Closed-walk bounds for the Γ-matrix Kitaev model on a partly diamond-decorated martini lattice, K = (3, 3, 2)

Spins 3/2, each with five anticommuting Hermitian matrices Γ that square to 1, sit on the infinite martini lattice with each bond of one kind replaced by a bonded pair of sites, each joined to both its ends. Its 2D cell has ten sites (A1 to A3, B1 to B6, C), and C(0,−1) is C shifted by (0,−1) cells. Each cell's 18 bonds form three symmetry classes:
class 1, K₁ = 3: A1–B1, A1–B2, A1–B4, A1–B6, A2–B1, A2–B3, A2–B5, A2–B6, A3–B2, A3–B3, A3–B4, A3–B5 (making 9-site groups)
class 2, K₂ = 3: B1–B6, B2–B4, B3–B5 (making dimers)
class 3, K₃ = 2: A1–C(0,−1), A2–C, A3–C(−1,0) (original bonds, making three-arm stars)
A site uses a different Γ for each of its bonds in H = Σ K ΓᵢΓⱼ. Bound the ground-state energy per site, e, without assuming a flux sector.

Bounds are rounded outwards (lower ones down, upper ones up), and any percentage after “over” down. Gaps come from the printed bounds.

Kitaev's mapping turns H into free Majorana fermions with conserved bond signs uᵢⱼ = −uⱼᵢ = ±1. For the best signs, e = −⟨|ε|⟩/2, averaged over the eigenvalues ε of Mᵢⱼ = iKuᵢⱼ. Row sums show |ε| ≤ 14. The moments μₙ = ⟨εⁿ⟩ count closed walks, and odd loops cancel against their reverses. Let w₁, w₂, w₃ be the mean product of iu around these loops, from −1 (π flux) to 1:
w₁: A1–B1–A2–B6, three squares a cell
w₂: A1–B1–A2–B3–A3–B4, six hexagons a cell
w₃: A1–B1–A2–B3–A3–B2, two hexagons a cell
With ΣK² = 40 at A1, 27 at B1 and 12 at C,
  μ₂ = 147/5
  μ₄ = 1611 + (972/5)w₁
  μ₆ = 504981/5 + (129762/5)w₁ + (26244/5)w₂ + (8748/5)w₃
  μ₈ = 6741711 + (13217256/5)w₁ + (5143824/5)w₂ + (1714608/5)w₃ + 314928v
where −1 ≤ v ≤ 1 averages the 27 further loops a cell that 8 steps can trace.

Cauchy–Schwarz gives e ≥ −√μ₂/2 ≥ −2.7111. An even polynomial that touches t = |ε| from above at 4 and 8 uses more:
  180224 + 19200t² − 192t⁴ + t⁶ − 110592t = (t − 4)²(t − 8)²(176 + 24t + t²) ≥ 0.
Averaging gives 110592⟨|ε|⟩ ≤ 2681941/5 − (56862/5)w₁ + (26244/5)w₂ + (8748/5)w₃, which is at most 554759, at w₁ = −1, w₂ = 1 and w₃ = 1. So e ≥ −554759/221184 > −2.5082.

For a trial sector, take u = 1 along each bond as listed, but −1 on A1–B6, A3–B2 and A3–B3, repeated in every cell. Then w₁ = −1, w₂ = 0 and w₃ = 0, and this sector has μ₄ = 7083/5 and μ₆ = 375219/5. Hölder's inequality gives e ≤ −√(μ₂³/μ₄)/2 ≤ −2.1177, and polynomials under |ε| of degree 8, 12, 16 and 60 give −2.2410, −2.2966, −2.3218 and −2.3508. An uncertified band sum is −2.3529.

Any even polynomial above |ε| on [0, 14] bounds e from below once every loop is given its worst flux. A linear program picks one of each degree, and Sturm's theorem checks it. The last two columns describe the uncertified optimum, and like the gap they use the loop relations.
degree | loop types | e ≥ | with loop relations | relative gap to −2.3508 | touches at t | w₁, w₂, w₃
2 | 0 | −2.7111 | −2.7111 | 15% | 5.4 | –
4 | 1 | −2.6405 | −2.6405 | 12% | 5.1, 14.0 | −1
6 | 3 | −2.5032 | −2.4420 | 3.9% | 2.8, 7.6 | −0.77, 0.11, 0.11
8 | 7 | −2.4972 | −2.4313 | 3.4% | 2.6, 7.4, 14.0 | −0.81, 0.10, 0.10
10 | 7 | −2.4851 | −2.3947 | 1.9% | 2.1, 6.3, 8.3 | −0.72, 0.14, 0.14
12 | 13 | −2.4835 | −2.3910 | 1.7% | 2.0, 6.2, 8.2, 14.0 | −0.72, 0.14, 0.14
14 | 30 | −2.4438 | −2.3791 | 1.2% | 1.6, 5.2, 7.3, 8.3 | −0.97, 0.01, 0.01
16 | 124 | −2.4438 | −2.3778 | 1.1% | 1.5, 5.0, 7.1, 8.2, 14.0 | −0.97, 0.01, 0.01
Loops of types 1 and 2 merge into one of type 2, whose sign is their product. That relation requires −w₁ + 2w₂ ≤ 1. Without the relations, the optimum at degree 6 has w₁ = −1 and w₂ = 1, which makes the left side 3.

The best lower bound is the table's entry for degree 16 with loop relations, from a separate polynomial that isn't printed. So −2.3778 ≤ e ≤ −2.3508. At degree 16 with the loop relations, w₁ ≥ −0.13 would force e ≥ −2.3506, so over 56% of those squares have π flux; and w₂ ≥ 0.44 would force e ≥ −2.3499, so over 28% of those hexagons have π flux; and w₂ ≤ −0.34 would force e ≥ −2.3501, so over 33% of those hexagons have zero flux. The 0.027 between the bounds is too wide for this energy argument to fix the sign of w₂ or w₃.